Spectral gap of a quantum graph with ten vertices and 18 wires

The wires are AB, AJ, BC, BF, CD, CE, CJ, DG, DH, DI, EH, GI, HJ, IJ of length 1; AF, BI, CF, EG of length 2. The Hamiltonian is −d²/dx², with ψ continuous and outgoing slopes that add up to zero at each vertex, so λ₁ = 0. Bound the gap λ₂. Does an extra wire raise it or lower it?

Bounds are rounded outwards (lower ones down, upper ones up). Percentages and ratios come from the printed bounds.

No single cut disconnects the graph, so rearrangement compares it with a ring of the same length 22: λ₂ ≥ π²/121 ≥ 0.0815.

From above, take ψ linear on each wire, with A = 8, B = 7, C = 0, D = −6, E = −7, F = 12, G = −9, H = −6, I = −5, J = −1.

wire | ℓ | ∫ψ′² | ∫ψ | ∫ψ²
AB | 1 | 1 | 15/2 | 169/3
AF | 2 | 8 | 20 | 608/3
AJ | 1 | 81 | 7/2 | 19
BC | 1 | 49 | 7/2 | 49/3
BF | 1 | 25 | 19/2 | 277/3
BI | 2 | 72 | 2 | 26
CD | 1 | 36 | −3 | 12
CE | 1 | 49 | −7/2 | 49/3
CF | 2 | 72 | 12 | 96
CJ | 1 | 1 | −1/2 | 1/3
DG | 1 | 9 | −15/2 | 57
DH | 1 | 0 | −6 | 36
DI | 1 | 1 | −11/2 | 91/3
EG | 2 | 2 | −16 | 386/3
EH | 1 | 1 | −13/2 | 127/3
GI | 1 | 16 | −7 | 151/3
HJ | 1 | 25 | −7/2 | 43/3
IJ | 1 | 16 | −3 | 31/3
all | 22 | 464 | −4 | 2720/3

With its mean removed, λ₂ ≤ 464/(2720/3 − (−4)²/22) = 1914/3737 ≤ 0.5122.

On all such functions, ∫ψ′² − 0.51∫ψ² has the diagonal (1.82, 2.65, 3.48, 3.32, 1.82, 1.15, 1.82, 2.49, 2.65, 3.32) and the off-diagonals −1.085 for ℓ = 1 and −0.67 for ℓ = 2. Of its pivots 1.82, 2.00, 2.89, 2.91, 1.36, −1.35, 1.17, 0.849, 0.097, 1.24, one is negative, so these functions' gap exceeds 0.51. The rest of a general ψ vanishes at the vertices, adds its energy without a cross term, and costs at least π²/4. By Cauchy–Schwarz, 1/λ₂ ≤ 1/0.51 + 4/π², so λ₂ ≥ 0.4226. Dividing the wires into equal elements, the same two arguments give:

length | nodes | lower | upper | width/upper | time
1 | 14 | 0.457 | 0.481 | 5.0% | 1 ms
1/2 | 36 | 0.4611 | 0.4666 | 1.2% | 2 ms
1/4 | 80 | 0.4618 | 0.4633 | 0.32% | 5 ms
1/8 | 168 | 0.46205 | 0.46240 | 0.076% | 20 ms

On a wire of length ℓ, a solution of energy k² is fixed by its end values, which allows an exact count. The number of levels below k² is Σ⌊kℓ/π⌋ plus the number of negative Gaussian pivots of the vertex matrix with diagonal Σ cot kℓ and off-diagonals −1/sin kℓ.

Here every kℓ is below π, so only the pivots count.

k | pivots, A to J | count
0.67979 | 2.69, 2.98, 4.32, 4.36, 2.02, −2.02, 1.72, 1.28, 0.136, 0.016 | 1
0.6798 | 2.69, 2.98, 4.32, 4.36, 2.02, −2.02, 1.72, 1.28, 0.135, −0.027 | 2

The count alone gives 0.462114 ≤ λ₂ ≤ 0.462129, and its lower bound is 5.7 times the first one.

An extra wire adds both a connection and some length. The same count is repeated for four of the 45 pairs of vertices, starting where the trial ψ differs most.

added | ℓ | trial ψ at its vertices | new λ₂ ≥ | new λ₂ ≤ | change of midpoint
FG | 1 | 12, −9 | 0.69032 | 0.69033 | +49%
FG | 3 | 12, −9 | 0.52202 | 0.52203 | +13%
FG | 8 | 12, −9 | 0.16963 | 0.16964 | −63%
BD | 1 | 7, −6 | 0.55972 | 0.55973 | +21%
BD | 3 | 7, −6 | 0.49041 | 0.49042 | +6.1%
BD | 8 | 7, −6 | 0.17966 | 0.17967 | −61%
CD | 1 | 0, −6 | 0.48232 | 0.48233 | +4.4%
CD | 3 | 0, −6 | 0.45104 | 0.45105 | −2.4%
CD | 8 | 0, −6 | 0.17543 | 0.17544 | −62%
EG | 1 | −7, −9 | 0.43756 | 0.43757 | −5.3%
EG | 3 | −7, −9 | 0.37078 | 0.37079 | −20%
EG | 8 | −7, −9 | 0.15311 | 0.15312 | −67%

Among these, the largest rise is 49%, for FG of length 1, and the largest fall is 67%, for EG of length 8.